Symmetry sectors of spinless fermions on an open ladder of three rungs

The bonds ⟨ij⟩ are 1–2, 1–3, 2–4, 3–4, 3–5, 4–6, 5–6. N fermions have H = Σ [V nᵢnⱼ − t(cᵢ†cⱼ + cⱼ†cᵢ)]. Enclose the lowest eigenvalue E₀, and find its symmetry, for
  (a) N = 2; t = 1; V = 2
  (b) N = 2; t = 1; V = 3
  (c) N = 2; t = 1; V = 6

Bounds are rounded outwards (lower ones down, upper ones up).

(a) Label each site by its occupation, and order the creation operators by site. A symmetry relabels them, and reordering gives a sign. Split the 15 states by their signs under the site swap (1 2)(3 4)(5 6) and the site swap (1 6)(2 5)(3 4). In a sector, the amplitudes of a few configurations fix the rest, and each row below gives Hψ at one of them.

Sector (+ +), on 101000, 100100: [[2, −2], [−2, 0]]. Each diagonal entry, less the sizes of the rest of its row, gives the start of a Gershgorin disc: 0, −2. So no level is below −2.

Sector (+ −), on 101000, 100100, 100010, 100001: [[2, −2, −1, 0], [−2, 0, 0, −1], [−2, 0, 0, −2], [0, −2, −2, 0]]. Its characteristic polynomial is x⁴ − 2x³ − 12x² + 12x + 4. At x = −3.07 − u, it is u⁴ + 14.28u³ + 62.9694u² + 86.60…u + 0.758…, which has no zero for u ≥ 0, and at x = −3.06 it has the other sign, about −0.10. So the lowest root lies between −3.07 and −3.06.

Sector (− +), on 110000, 101000, 100100, 100010: [[2, 0, −2, 0], [0, 2, 0, −1], [−1, 0, 0, 0], [0, −2, 0, 0]]. Gershgorin's discs start at 0, 1, −1, −2. So no level is below −2.

Sector (− −), on 110000, 101000, 100100, 100001, 001100: [[2, 0, −2, 0, 0], [0, 2, 0, 0, 0], [−1, 0, 0, −1, −1], [0, 0, −2, 0, 0], [0, 0, −4, 0, 2]]. Gershgorin's discs start at 0, 2, −3, −2, −2. So no level is below −3.

So −3.07 ≤ E₀ ≤ −3.06, in sector (+ −). Every level of the other sectors is at least 0.06 higher. A bound from the fully symmetric sector alone would have been false.

(b) Split the 15 states by their signs under the site swap (1 2)(3 4)(5 6) and the site swap (1 6)(2 5)(3 4).

Sector (+ +), on 101000, 100100: [[3, −2], [−2, 0]]. Gershgorin's discs start at 1, −2. So no level is below −2.

Sector (+ −), on 101000, 100100, 100010, 100001: [[3, −2, −1, 0], [−2, 0, 0, −1], [−2, 0, 0, −2], [0, −2, −2, 0]]. Its polynomial is x⁴ − 3x³ − 12x² + 18x + 4. At x = −2.96 − u, it is u⁴ + 14.84u³ + 67.2096u² + 93.55…u + 0.149…, and at x = −2.95 it is about −0.78. So the lowest root lies between −2.96 and −2.95.

Sector (− +), on 110000, 101000, 100100, 100010: [[3, 0, −2, 0], [0, 3, 0, −1], [−1, 0, 0, 0], [0, −2, 0, 0]]. Gershgorin's discs start at 1, 2, −1, −2. So no level is below −2.

Sector (− −), on 110000, 101000, 100100, 100001, 001100: [[3, 0, −2, 0, 0], [0, 3, 0, 0, 0], [−1, 0, 0, −1, −1], [0, 0, −2, 0, 0], [0, 0, −4, 0, 3]]. Its polynomial is x⁵ − 9x⁴ + 19x³ + 27x² − 108x + 54 = (x − 3)²(x³ − 3x² − 8x + 6). At x = −2.12 − u, x³ − 3x² − 8x + 6 is −(u³ + 9.36u² + 18.2032u + 0.0513…), and at x = −2.11 it is about 0.13. The factor x − 3 vanishes at 3. So the lowest root lies between −2.12 and −2.11.

So −2.96 ≤ E₀ ≤ −2.95, in sector (+ −). Every level of the other sectors is at least 0.83 higher. A bound from the fully symmetric sector alone would have been false.

(c) Split the 15 states by their signs under the site swap (1 2)(3 4)(5 6) and the site swap (1 6)(2 5)(3 4).

Sector (+ +), on 101000, 100100: [[6, −2], [−2, 0]]. Gershgorin's discs start at 4, −2. So no level is below −2.

Sector (+ −), on 101000, 100100, 100010, 100001: [[6, −2, −1, 0], [−2, 0, 0, −1], [−2, 0, 0, −2], [0, −2, −2, 0]]. Its polynomial is x⁴ − 6x³ − 12x² + 36x + 4. At x = −2.79 − u, it is u⁴ + 17.16u³ + 84.9246u² + 124.02…u + 1.04…, and at x = −2.78 it is about −0.18. So the lowest root lies between −2.79 and −2.78.

Sector (− +), on 110000, 101000, 100100, 100010: [[6, 0, −2, 0], [0, 6, 0, −1], [−1, 0, 0, 0], [0, −2, 0, 0]]. Gershgorin's discs start at 4, 5, −1, −2. So no level is below −2.

Sector (− −), on 110000, 101000, 100100, 100001, 001100: [[6, 0, −2, 0, 0], [0, 6, 0, 0, 0], [−1, 0, 0, −1, −1], [0, 0, −2, 0, 0], [0, 0, −4, 0, 6]]. Its polynomial is x⁵ − 18x⁴ + 100x³ − 108x² − 432x + 432 = (x − 6)²(x³ − 6x² − 8x + 12). At x = −1.85 − u, x³ − 6x² − 8x + 12 is −(u³ + 11.55u² + 24.4675u + 0.0666…), and at x = −1.84 it is about 0.18. The factor x − 6 vanishes at 6. So the lowest root lies between −1.85 and −1.84.

So −2.79 ≤ E₀ ≤ −2.78, in sector (+ −). Every level of the other sectors is at least 0.78 higher. A bound from the fully symmetric sector alone would have been false.